Uncertainty principles compared for a three-term power-law potential in three dimensions

A particle in three dimensions has H = −∇² + V with V = r⁴/4 − r²/2 − 6/r (ħ²/2m = 1). E₀ is its lowest energy with angular momentum ℓ = 1. Find which inequalities for the kinetic energy T bound E₀, and how well.

Bounds are rounded outwards (lower ones down, upper ones up). Gaps and percentages come from the rounded numbers as printed.

Writing ψ = rYf(r), with Y a spherical harmonic, makes f a radial function in 5 dimensions, with ∇²f = f″ + 4f′/r and weight r⁴.

The radial field r^q has divergence (q + 4)r^(q − 1), so Cauchy–Schwarz gives 4T⟨r^(2q)⟩ ≥ (q + 4)²⟨r^(q − 1)⟩². The power means ⟨r^k⟩^(1/k) grow with k.

Hardy, q = −1. T ≥ (9/4)⟨1/r²⟩, so H ≥ U = r⁴/4 − r²/2 − 6/r + 9/(4r²), and
  r²(U + 17/4) = r⁶/4 − r⁴/2 + 17r²/4 − 6r + 9/4 = 4(r − 3/4)² + r²(r − 1)²(r²/4 + r/2 + 1/4) ≥ 0
gives E₀ ≥ −17/4 = −4.25.

Coulomb, q = 0. With s = 1/⟨1/r⟩, T ≥ 4/s². But ⟨r²⟩ ≥ s² points the wrong way for −r²/2, so the minimum of s⁴/4 − s²/2 − 6/s + 4/s², about −2.424, is not shown to be a bound.

Heisenberg, q = 1. With s = √⟨r²⟩, T ≥ 25/(4s²). But ⟨1/r⟩ ≥ 1/s points the wrong way for −6/r, so the minimum of s⁴/4 − s²/2 − 6/s + 25/(4s²), about −1.118, is not shown to be a bound. Numerically it lies above E₀.

Sharing T. A share α holds off the attraction, as αT − 6⟨1/r⟩ ≥ −9/(4α) by q = 0, and the rest uses q = 1, with s = √⟨r²⟩ and T ≥ 25/(4s²). The best share is near 0.80. For α = 3/4 the rest is at least F = s⁴/4 − s²/2 + 25/(16s²), and
  s²(F − 23/30) = s⁶/4 − s⁴/2 − 23s²/30 + 25/16 = (s² − 2)²(s²/4 + 1/30) + (7/15)(s² − 7/4)² ≥ 0
gives E₀ ≥ −3 + 23/30 = −67/30 > −2.24.

Upper bound. The mean energy of any trial state is at least E₀. The state f = e^(−a²r²/2) has ⟨rⁿ⁺²⟩/⟨rⁿ⟩ = (n + 5)/(2a²) and ⟨r⟩ = 8/(3√π·a), and kinetic energy 5a²/2. So ⟨H⟩ = 5a²/2 + 35/(16a⁴) − 5/(4a²) − 8a/√π, which has a minimum near a = 1.24, and a = 5/4 gives E₀ ≤ 125/32 + 112/125 − 4/5 − 10/√π < −1.63.

So −2.24 ≤ E₀ ≤ −1.63, a gap of 15% of the kinetic energy (4.05). Numerically (uncertified) E₀ ≈ −1.737. On the same scale the lower bounds −4.25 and −2.24 miss it by 62% and 12%, and the upper by 2.6%.